Weighted cluster bounds for the t–Jz model on the simple cubic lattice at n = 3/8

Spin-½ electrons move on an infinite three-dimensional lattice, and the operators c are projected so that no site is doubly occupied. The bond vectors, in the lattice basis, are (1,0,0), (0,1,0), (0,0,1). Each site has six bonds.

  H = Σ_bonds [−t T_ij + Jz(Sᶻ_i Sᶻ_j − (1/4) n_i n_j)],

with T_ij = Σ_σ (c†_iσ c_jσ + h.c.), n_i = n_i↑ + n_i↓ and S_i the spin at i. Here t = 1 and Jz = 1. There are n = 3/8 electrons per site, with any magnetization, and e is the ground-state energy per site. How well do clusters of 2 to 10 sites bound e from below?

Bounds are rounded outwards (lower ones down, upper ones up). Unless stated otherwise, gaps and percentages come from the printed numbers.

Single bonds. First write H as a sum of two-site operators h.
  3 per cell: h = −T_12 + Sᶻ_1 Sᶻ_2 − 0.25 n_1 n_2. With N = 0 to 2 electrons the lowest levels are 0, −1 and −0.5.
A bond holds N = 3/4 on average, and the cheapest mixture has N = 0 and 1, with weights 1/4 and 3/4, so e ≥ 3 × [1/4 × (0) + 3/4 × (−1)] = −2.2500.

Upper bounds come from trial states. Uncorrelated sites, filled at random, have energy −27/256. A Fermi sea with one fixed spin direction on each site (a net spin of 0.19 per site) gives e ≤ −1.0334. Separate rods holding 2/3 of the bonds, in matrix-product states of bond dimension 50, give e ≤ −0.9440. A gap is the distance from a lower bound to −1.0334, relative to the energy −27/256 + 1.0334 ≈ 0.9279 gained over the uncorrelated sites.

Anderson's clusters. Averaging a ground state over the lattice's symmetries keeps its energy and gives equivalent terms equal means. So if a cluster operator h has the same total coefficient, for each type of term, as one cell of H − μ Σ n_i, then e − 0.375μ = ⟨h⟩, which is at least the lowest level λ of h over all sectors of particle number and Sᶻ. Each bound has its own best μ, and a cluster's means refer to a mixture of the lowest states of h with the right density. The table gives the lower bound on e when each total is shared equally, and when the shares are optimized. Sites are named by position, so 100 is the site at (1,0,0).
row | sites | shape | bonds | largest sector | equal weights | optimized | gap | seconds
(a) | 000 001 010 | path | 2 | 6 | −2.1724 | −2.0925 | 114% | <0.1
(b) | 000 001 010 011 | 4-ring | 4 | 12 | −1.9086 | −1.9086 | 94% | <0.1
(c) | 000 001 010 100 | star | 3 | 12 | −1.9989 | −1.9068 | 94% | <0.1
(d) | 000 001 010 011 100 | 4-ring, one dangling site | 5 | 30 | −1.9600 | −1.8908 | 92% | 0.2
(e) | 001 010 011 012 021 | star | 4 | 30 | −1.9674 | −1.8634 | 89% | 0.1
(f) | 000 001 010 011 100 101 | two 4-rings | 7 | 90 | −1.8218 | −1.7878 | 81% | 0.3
(g) | 001 010 011 012 021 111 | star | 5 | 90 | −1.8470 | −1.7425 | 76% | 0.2
(h) | 000 001 010 011 100 101 110 | three 4-rings | 9 | 210 | −1.6912 | −1.6749 | 69% | 0.4
(i) | 011 101 110 111 112 121 211 | star | 6 | 210 | −1.7033 | −1.6040 | 61% | 0.5
(j) | 000 001 010 011 100 101 110 111 | six 4-rings | 12 | 560 | −1.5368 | −1.5368 | 54% | 0.7
(k) | 011 012 101 110 111 112 121 211 | 4-ring, four dangling sites | 8 | 560 | −1.7754 | −1.5835 | 59% | 2
(l) | 000 001 002 010 011 100 101 110 111 | six 4-rings, one dangling site | 13 | 1680 | −1.5618 | −1.5216 | 53% | 3
(m) | 010 011 012 101 110 111 112 121 211 | two 4-rings, three dangling sites | 10 | 1680 | −1.7169 | −1.5586 | 57% | 5
(n) | 000 001 002 010 011 012 100 101 110 111 | seven 4-rings | 15 | 4200 | −1.5566 | −1.5108 | 51% | 12
(o) | 010 011 012 021 101 110 111 112 121 211 | three 4-rings, two dangling sites | 12 | 4200 | −1.6408 | −1.5102 | 51% | 12
With equal weights (d), (e), (k), (l), (m), (n) and (o) each lose to some smaller cluster. Optimized, (l) with 9 sites beats every equal-weight row. At equal size, optimized (c) beats (b), (e) beats (d), (g) beats (f), (i) beats (h) and (o) beats (n) despite having fewer bonds.

Number the sites as listed, from 1. Row (a) has bonds 12 13. Its optimized weights, at μ = −2.11, round to
  h = −3(T_12 + T_13)/2 + 3(Sᶻ_1 Sᶻ_2 + Sᶻ_1 Sᶻ_3)/2 − 0.75(n_1 n_2 + n_1 n_3)/2 + 1.5 n_1 + 0.61(n_2 + n_3)/2.
With 0, 1, 2, … electrons the lowest levels are about 0.00, −1.301, −1.300, 0.61. The proved minimum gives e ≥ −1.3014 − 2.11 × 0.375 ≥ −2.0927. A separate certificate, not shown, has less rounded coefficients, and its own minimum over all particle numbers gives −2.0925.

Row (f) has bonds 12 13 15 24 26 34 56. Its optimized weights, at μ = −1.3, round to
  h = −0.62 T_12 − 1.98(T_13 + T_15 + T_24 + T_26)/4 − 0.4(T_34 + T_56)/2 − 0.42 Sᶻ_1 Sᶻ_2 + 3.8(Sᶻ_1 Sᶻ_3 + Sᶻ_1 Sᶻ_5 + Sᶻ_2 Sᶻ_4 + Sᶻ_2 Sᶻ_6)/4 − 0.38(Sᶻ_3 Sᶻ_4 + Sᶻ_5 Sᶻ_6)/2 − 0.22 n_1 n_2 − 0.41(n_1 n_3 + n_1 n_5 + n_2 n_4 + n_2 n_6)/4 − 0.12(n_3 n_4 + n_5 n_6)/2 + 1.04(n_1 + n_2)/2 + 0.26(n_3 + n_4 + n_5 + n_6)/4.
The levels are about 0.00, −0.82, −1.300, −1.301, −1.301, −1.06, −0.60. The proved minimum gives e ≥ −1.3008 − 1.3 × 0.375 = −1.7883. A separate certificate with less rounded coefficients gives −1.7878.

Row (g) has bonds 13 23 34 35 36. Its optimized weights, at μ = −0.89, round to
  h = −3(T_13 + T_23 + T_34 + T_35 + T_36)/5 + 3(Sᶻ_1 Sᶻ_3 + Sᶻ_2 Sᶻ_3 + Sᶻ_3 Sᶻ_4 + Sᶻ_3 Sᶻ_5 + Sᶻ_3 Sᶻ_6)/5 − 0.75(n_1 n_3 + n_2 n_3 + n_3 n_4 + n_3 n_5 + n_3 n_6)/5 − 0.26(n_1 + n_2 + n_4 + n_5 + n_6)/5 + 1.15 n_3.
The levels are about 0.00, −0.92, −1.409, −1.407, −1.407, −1.388, −0.61. The proved minimum gives e ≥ −1.4090 − 0.89 × 0.375 ≥ −1.7428. A separate certificate with less rounded coefficients gives −1.7425.

Row (l) has bonds 12 14 16 23 25 27 45 48 59 67 68 79 89. In its certificate, at μ = −1.53, h is the sum over rows of the coefficient times the average of the operators.
operators | equal share | mean at equal shares (uncertified) | optimized coefficient, rounded
T_ij, total −3:
  T_12, T_25, T_27 | 3/13 | 0.43 | −0.81
  T_14, T_16, T_45, T_59, T_67, T_79 | 6/13 | 0.45 | −1.41
  T_23 | 1/13 | 0.69 | −0.14
  T_48, T_68, T_89 | 3/13 | 0.52 | −0.64
Sᶻ_i Sᶻ_j, total 3:
  Sᶻ_1 Sᶻ_2, Sᶻ_2 Sᶻ_5, Sᶻ_2 Sᶻ_7 | 3/13 | −0.02 | 1.11
  Sᶻ_1 Sᶻ_4, Sᶻ_1 Sᶻ_6, Sᶻ_4 Sᶻ_5, Sᶻ_5 Sᶻ_9, Sᶻ_6 Sᶻ_7, Sᶻ_7 Sᶻ_9 | 6/13 | −0.01 | 1.2
  Sᶻ_2 Sᶻ_3 | 1/13 | −0.004 | 0.37
  Sᶻ_4 Sᶻ_8, Sᶻ_6 Sᶻ_8, Sᶻ_8 Sᶻ_9 | 3/13 | −0.02 | 0.32
n_i n_j, total −0.75:
  n_1 n_2, n_2 n_5, n_2 n_7 | 3/13 | 0.15 | −0.15
  n_1 n_4, n_1 n_6, n_4 n_5, n_5 n_9, n_6 n_7, n_7 n_9 | 6/13 | 0.08 | −0.3
  n_2 n_3 | 1/13 | 0.05 | −0.17
  n_4 n_8, n_6 n_8, n_8 n_9 | 3/13 | 0.11 | −0.13
n_i, total 1.53:
  n_1, n_5, n_7 | 1/3 | 0.34 | 0.48
  n_2 | 1/9 | 0.53 | 0.36
  n_3 | 1/9 | 0.30 | 0.11
  n_4, n_6, n_9 | 1/3 | 0.37 | 0.43
  n_8 | 1/9 | 0.43 | 0.15
The levels are about 0.00, −0.54, −0.948, −0.948, −0.947, −0.948, −0.88, −0.60, −0.30, 0.03. The proved minimum gives e ≥ −0.9484 − 1.53 × 0.375 ≥ −1.5222. A separate certificate with less rounded coefficients gives −1.5216. Equal weights let ⟨T_23⟩ exceed ⟨T_12⟩ by 0.26, and the optimum brings both to about 0.46.

Reweighting (l) gains 0.0402, or 7.6% of its gap at equal weights. By the unrounded bounds of separate runs, reweighting only n_i gives 55% of that gain, only n_i n_j gives 46%, only T_ij gives 37% and only Sᶻ_i Sᶻ_j gives 15%. Reweighting all but n_i gives 89%, all but n_i n_j gives 99%, all but T_ij gives 94% and all but Sᶻ_i Sᶻ_j gives 98%.

The gap 0.4882 of (l) splits among the terms of H by the difference of their uncertified means:
term | coefficient per site | mean in the bound | in the best trial state | part of the gap
T_ij | −3 | 0.4641 | 0.3156 | 0.446
Sᶻ_i Sᶻ_j | 3 | −0.0161 | 0.0000 | 0.048
n_i n_j | −0.75 | 0.1080 | 0.1157 | −0.006

Result: −1.5102 ≤ e ≤ −1.0334, a gap of 51%. The lower bound comes from row (o), by a separate certificate that is not shown.